SU(4) electrons at fillings 1/3, 3/5 and 7/3 of bilayer graphene's N = 2 Landau level, between two metal gates

Electrons with four degenerate flavours on the infinite plane are confined to bilayer graphene's N = 2 Landau level, with ν particles per flux quantum. Lengths are in magnetic lengths ℓ, and energies in e²/ℓ. Metal planes lie at distance 4 on both sides. The pair potential is v(r) = Σⱼ (−1)ʲ/√(r² + 64j²), summed over all integers j, with transform v̂(k) = 2π tanh(4k)/k. The level's form factor is F = 1 − (1/2)x + (1/16)x², with x = k². We bound ε, the least interaction energy per particle less the uniform mean field, over all flavour states, in this projected model.

Bounds are rounded outwards: lower ones and their terms down, and upper ones (the trial states' energies) up. Gaps and percentages come from the printed numbers.

The guiding centres Rⱼ have a structure factor s = ⟨|Σⱼ exp(ik·Rⱼ)|²⟩/N ≥ 0, averaged over angles and without the mean density's peak. Write x = k² and [f] = ∫s f exp(−x/2) dx. A particle has on average aₘ = 2ν − 2(−1)ᵐ + [Lₘ] ≥ 0 partners of relative angular momentum m, with Laguerre's Lₘ(x). Swapping a pair's flavours gives −(−1)ᵐ, so the SU(4) generators' structure factor, also nonnegative, has moments [Lₘ]′ = 15/2 − (5/4)aₘ for even m and −15/2 + (3/4)aₘ for odd m. Pairs of holes can't be negative in number either, so aₘ ≥ 20 − 40/ν for odd m and 12 − 24/ν for even m. With U = (1 − (1/2)x + (1/16)x²)² v̂/(4π), ε = ε₀ + [U]/2, where ε₀ = −½∫U exp(−x/2) dx = −0.292563, rounded down. Since s ≥ 0, any W ≤ U has [W] ≤ [U], and any Y ≥ 0 has [Y] ≥ 0. A certificate is a W whose moment the constraints bound from below. Interval arithmetic proves each inequality for all x > 0.

ν = 1/3.
W = 0.0951L₀ + 0.0492L₁ + 0.0312L₂ + 0.0116L₄ + 0.0009L₅ = 0.188 − 0.1625x + 0.1098x²/2 − 0.0554x³/6 + 0.0161x⁴/24 − 0.0009x⁵/120 ≤ U

x | 0.5 | 1 | 2.4 | 2.6 | 4 | 7.7 | 9.4 | 15
U | 0.4116 | 0.1581 | 0.0083 | 0.0047 | 0 | 0.1319 | 0.5417 | 7.383
W | 0.1194 | 0.0718 | 0.0082 | 0.0041 | −0.0105 | 0.1316 | 0.5295 | 7.206

So [W] = 0.1756 − 0.376ν + 0.0951a₀ + 0.0492a₁ + 0.0312a₂ + 0.0116a₄ + 0.0009a₅, and ε ≥ −0.29257 + 0.02513 = −0.26744.

ν = 3/5.
W = 0.00191L₂ + 0.00171L₄ + 0.00202L₆ + 0.00068L₇ = 0.00632 − 0.02754x + 0.05675x²/2 − 0.07104x³/6 + 0.05581x⁴/24 − 0.0264x⁵/120 + 0.00678x⁶/720 − 0.00068x⁷/5040 ≤ U

x | 0.5 | 1 | 2 | 3.2 | 5.4 | 7 | 10 | 15
U | 0.4116 | 0.1581 | 0.0221 | 0.0004 | 0.0032 | 0.0598 | 0.8005 | 7.383
W | −0.0017 | −0.0026 | 0.0008 | 0.0004 | 0.0032 | 0.0253 | 0.0500 | 0.8886

So [W] = 0.00992 − 0.01264ν + 0.00191a₂ + 0.00171a₄ + 0.00202a₆ + 0.00068a₇, and ε ≥ −0.29257 + 0.00116 = −0.29141.

ν = 7/3. No short certificate was found that gains much.

Upper bounds come from Hartree–Fock states with full flavours and one partly filled. Uniform occupation f of a flavour gives its particles fε₀. Two crystals that converged poorly are left out.

State | ν = 1/3 | ν = 3/5 | ν = 7/3
uniform occupation | −0.0975 | −0.1755 | −0.2646
stripes | −0.2088 (period 4.5) | −0.2447 (period 4.3) | −0.2805 (period 4.5)
triangular Wigner crystal | −0.2324 | −0.2558 (of holes) | −0.2839
triangular crystal of 2-particle bubbles | −0.2027 | −0.2451 (of holes) | −0.2797
triangular crystal of 3-particle bubbles | −0.1608 | −0.2268 (of holes) | −0.2737
triangular crystal of 4-particle bubbles | – | −0.2058 (of holes) | –

Optimized lower bounds follow, first from the pair constraints up to a given m, and last with one group of them left out.

Constraints | ν = 1/3 | ν = 3/5 | ν = 7/3 | Time
s ≥ 0 alone | −0.2926 | −0.2926 | −0.2926 | –
m ≤ 1 | −0.2919 | −0.2926 | −0.2926 | 0.03 s
m ≤ 3 | −0.2804 | −0.2926 | −0.2926 | 0.06 s
m ≤ 5 | −0.2674 | −0.2926 | −0.2926 | 0.07 s
m ≤ 7 | −0.2674 | −0.2914 | −0.2926 | 0.08 s
m ≤ 11 | −0.2671 | −0.2914 | −0.2926 | 0.2 s
m ≤ 15 | −0.2666 | −0.2914 | −0.2926 | 0.2 s
m ≤ 19 | −0.2666 | −0.2914 | −0.2926 | 0.2 s
m ≤ 19 without aₘ ≥ 0 | −0.2926 | −0.2926 | −0.2926 | –
m ≤ 19 without the flavour channel | −0.2666 | −0.2914 | −0.2926 | –
m ≤ 19 without hole pairs | – | – | −0.2926 | –

With gaps relative to the best trial energy:
At ν = 1/3, −0.2666 ≤ ε ≤ −0.2324 (15%); at maximal polarization, the pair constraints of the one partly filled flavour give ε ≥ −0.2649.
At ν = 3/5, −0.2914 ≤ ε ≤ −0.2558 (14%); at maximal polarization, the pair constraints of the one partly filled flavour give ε ≥ −0.2829.
At ν = 7/3, −0.2926 ≤ ε ≤ −0.2839 (3.1%); at maximal polarization, the pair constraints of the one partly filled flavour give ε ≥ −0.2887.

The first amplitudes at the relaxations' optima are uncertified, and 0 means under 0.0005. They're left out for ν = 7/3.

m | 0 | 1 | 2 | 3 | 4 | 5 | 6 | 7
pseudopotential Vₘ | 0.450 | 0.315 | 0.234 | 0.156 | 0.133 | 0.0958 | 0.0758 | 0.0621
ν = 1/3: aₘ with pair constraints | 0 | 0 | 0 | 1.16 | 0 | 0 | 5.52 | 0
in the best trial state | 0 | 0.28 | 0 | 1.40 | 0 | 2.08 | 0 | 1.52
ν = 3/5: aₘ with pair constraints | 0.28 | 0.35 | 0 | 4.79 | 0 | 2.41 | 0 | 0
in the best trial state | 0 | 1.72 | 0 | 2.67 | 0 | 2.74 | 0 | 2.19